Certifying the spin gap of an 11-site piece of the triangular lattice in the Hubbard model

The sites, with one orbital each, lie on a triangular grid:

   1       2
 3   4   5   6   7   8
   9      10      11

The 15 nearest-neighbour bonds are 3–4–5–6–7–8, 1–3, 1–4, 2–5, 2–6, 3–9, 4–9, 5–10, 6–10, 7–11 and 8–11. The Hamiltonian is H = −t Σ hᵢⱼ + U Σ nᵢ↑nᵢ↓, where hᵢⱼ = Σσ (c†ᵢσ cⱼσ + h.c.) hops along a bond. Here t = 1 and U = 2, so energies are in units of t.

For 11 electrons in this finite lattice model, E(S) is the lowest energy with total spin S. Which spin lies lowest, and by how much?

Bounds are rounded outwards (lower ones down, upper ones up). Gaps and percentages come from the rounded numbers.

The one-electron levels are −3.0125, −2.4598, −1.8981, 0 (twice), 0.2635, 0.8129, 1, 1.4066, 1.8874 and 2, so 11 free electrons leave an open shell, with one in the orbital at 0.2635. Site by site, the frontier orbital is (0.13, −0.01, 0.31, −0.34, −0.48, 0.48, 0.36, −0.29, 0.13, −0.01, −0.29) at 0.2635. The odd ring on sites 5, 6 and 10 puts the graph outside Lieb's theorem. The table has the first four of the six possible spins.

S | multiplets | free electrons | E(S) ≤ (Lanczos vector)
1/2 | 104,544 | −14.48 | −9.478
3/2 | 81,675 | −13.66 | −9.230
5/2 | 24,200 | −12.66 | −8.737
7/2 | 2,904 | −9.36 | −6.543

The trial states suggest Δ = E(3/2) − E(1/2) ≈ 0.248, but a positive lower bound on Δ needs a lower bound on E(3/2) above −9.478. We minimize ⟨H⟩ over moments for which ⟨A†B⟩ is a positive semidefinite matrix, and verify the dual solution in interval arithmetic. The sector enters as ⟨A†Z⟩ = 0 for Z = Σnᵢ − 11 and the total Sᶻ − S and S⁺, which annihilate a multiplet's top state. Moments are averaged over the eight permutations of the sites that preserve H. Rung 0 draws A and B from 1, cᵢσ, nᵢ, nᵢ↑nᵢ↓, cᵢ↑cᵢ↓ and the spins Sᵢ, and each later rung adds a family, all together with adjoints, spin-rotated images and i ↔ j.

rung | added | moments | seconds | E(1/2) ≥ | E(3/2) ≥ | Δ ≥ | Δ ≤
0 | – | 418 and 418 | 0.2 | −13.788 | −13.427 | −3.949 | 4.558
1 | nᵢ↓cᵢ↑ on the 11 sites | 598 and 598 | 0.3 | −10.580 | −10.138 | −0.660 | 1.350
2 | Sᶻᵢcⱼ↑ + S⁻ᵢcⱼ↓ on the 15 bonds | 1461 and 1461 | 2.8 | −9.927 | −9.584 | −0.106 | 0.697
3 | Sᶻᵢcₖ↑ + S⁻ᵢcₖ↓ on the 13 pairs i, k two bonds apart | 2724 and 2724 | 15 | −9.719 | −9.463 | 0.015 | 0.489
4 | c†ᵢσ cⱼσ′ and cᵢσ cⱼσ′ on the 15 bonds | 3725 and 3725 | 37 | −9.708 | −9.428 | 0.050 | 0.478

Rung 3 is the first to prove Δ > 0, and the last bracket is 173% as wide as the expected gap. For the other spins, rung 1 without the condition on S⁺ gives E(S) ≥ −9.096 for all S ≥ 5/2. So the ground state is a doublet, and these bounds put every other spin at least 0.050 higher. The differences of each rung's two lower bounds, 0.442, 0.343, 0.256 and 0.280 from rung 1 on, are only estimates. At rung 2, a rotation-invariant mixture with only ⟨S²⟩ ≥ 15/4 has 728 moments and gives E(3/2) ≥ −9.985, a loss of 0.401. Keeping Sᶻ = 3/2 but dropping the condition on S⁺ gives −9.584, with no loss at these digits.

Some uncertified moments at rung 4, beside the symmetry-averaged trial states', are:

moment | S = 1/2, optimum | S = 1/2, trial | S = 3/2, optimum | S = 3/2, trial
⟨Sᶻ₁⟩ | 0.118 | 0.277 | 0.195 | 0.271
⟨Sᶻ₂⟩ | 0.118 | −0.001 | 0.277 | 0.355
⟨Sᶻ₃⟩ | −0.009 | −0.058 | 0.071 | 0.021
⟨Sᶻ₄⟩ | 0.002 | −0.023 | 0.092 | 0.120
⟨Sᶻ₅⟩ | −0.0002 | 0.010 | 0.044 | −0.027
⟨Sᶻ₆⟩ | −0.0002 | 0.003 | 0.042 | −0.039
⟨Sᶻ₇⟩ | 0.024 | 0.010 | 0.109 | 0.131
⟨Sᶻ₈⟩ | 0.006 | 0.003 | 0.100 | 0.021
⟨h₁₃⟩ | 0.993 | 1.072 | 1.008 | 1.127
⟨h₁₄⟩ | 0.731 | 0.713 | 0.727 | 0.632
⟨h₂₅⟩ | 0.864 | 0.833 | 0.798 | 0.754
⟨h₂₆⟩ | 0.808 | 0.802 | 0.779 | 0.743
⟨h₃₄⟩ | 0.747 | 0.665 | 0.564 | 0.421
⟨h₄₅⟩ | 1.075 | 1.142 | 1.093 | 1.273
⟨h₅₆⟩ | 0.492 | 0.530 | 0.550 | 0.381
⟨h₆₇⟩ | 1.199 | 1.225 | 1.146 | 1.338
electrons per orbital at 0.0000 | 1.387 | 1.428 | 1.178 | 1.000
electrons per orbital at 0.2635 | 1.758 | 1.869 | 1.502 | 1.873
electrons per orbital at 0.8129 | 0.251 | 0.151 | 0.738 | 0.975
electrons per orbital at 1.0000 | 0.112 | 0.071 | 0.314 | 0.097
electrons per orbital at 1.4066 | 0.115 | 0.068 | 0.114 | 0.082

For other values of U the first rungs give these lower bounds on Δ.

U | E(1/2) ≤ | E(3/2) ≤ | difference | rung 1 | rung 2
−8 | −46.125 | −40.539 | 5.586 | 3.813 | 4.214
−2 | −21.003 | −19.461 | 1.542 | 1.095 | 1.235
1 | −11.716 | −11.256 | 0.460 | 0.156 | 0.340
4 | −6.554 | −6.407 | 0.147 | −1.386 | −0.392
8 | −3.857 | −3.655 | 0.202 | −1.395 | −0.262
16 | −2.043 | −1.902 | 0.141 | −0.893 | −0.097